The mixture A₂B in a three-dimensional trap, with Coulomb forces

Two bosons A of mass 4 and one particle B of mass 3 move in ℝ³, each with p²/2m + ½mx² (ħ = ω = 1). A pair at distance r has V = 0.5/r for AA and V = 0.5/r for AB. E is the ground-state energy.

Bounds, including those on the pairs' levels, are rounded outwards (lower ones down, upper ones up). The gap and its percentage come from the printed numbers.

The total mass is 8 + 3 = 11. Post's identity makes H − 3/2 a sum of pair terms ½wp² + ½kr² + V, with k = mm′/11 and w = (m + m′)²/(11mm′). Bazley's projection certifies their levels.
pair | number | k | w | √(wk) | first order | level ≥
AA | 1 | 16/11 | 4/11 | 0.72727 | 1.0909 + 0.7979 | 1.8000
AB | 2 | 12/11 | 49/132 | 0.63636 | 0.9545 + 0.7387 | 1.6072
So E ≥ 1.5 + 1.8000 + 2 × 1.6072 = 6.5144.

The internal kinetic energy of A₂ can be reshared, since any normalized mix of pᵢ − P/N, pⱼ − P′/N′ and two species' relative momentum is conjugate to r, with P and P′ their total momenta. A share s from N bosons of total mass M gives like pairs w = 4s/M, and n unlike pairs √w = Σ√(s(N − 1)²/Mn) + √((M + M′)²/11MM′n). A gives 0.73 (was 8/11) to AA and 0.27 (was 3/11) to AB (0.27 s to optimize).
pair | w, rounded down | √(wk) | first order | level ≥
AA | 0.73 × 1/2 ≥ 0.36500 | 0.72864 | 1.0930 + 0.7971 | 1.8016
AB | [√(0.27 × 1/16) + √(11/48)]² ≥ 0.37041 | 0.63568 | 0.9535 + 0.7391 | 1.6064
Now E ≥ 1.5 + 1.8016 + 2 × 1.6064 = 6.5144.

From above take exp(−½Σar²), with a = 1.1 for AA and 0.79 for AB. A pair has ⟨r²⟩ = (3/2)R and ⟨1/r⟩ = 2/√(πR), where R is its resistance in a network of conductances a. Modes within A have stiffness 2 × 1.1 + 1 × 0.79 = 2.99. Energies are rounded up.
pair | R | (3/4)a(1/m + 1/m′) | (3/4)kR | ⟨V⟩ | all such pairs
AA | 2/2.99 ≈ 0.6689 | 0.4125 | 0.7298 | 0.6899 | 1.8322
AB | (1/2)/2.99 + 1/1.580 ≈ 0.8001 | 0.3457 | 0.6547 | 0.6308 | 3.2624
With the centre of mass, E ≤ 6.5946.

So 6.5144 ≤ E ≤ 6.5946. The gap 0.0802 is 4.1% of the trial state's Σ|⟨V⟩| = 1.95, and resharing gained nothing. Gaussians of the unrounded widths overshoot the reshared levels by totals of 0.0274 for AA and 0.0526 for AB, leaving 0.0002 for the trial state's extra kinetic energy and rounding.

Scaling every V gives:
V for AB | A's share to AB | Post | reshared | upper
0.1/r | 0.27 | 4.942 | 4.942 | 4.948
2/r | 0.27 | 10.918 | 10.918 | 11.600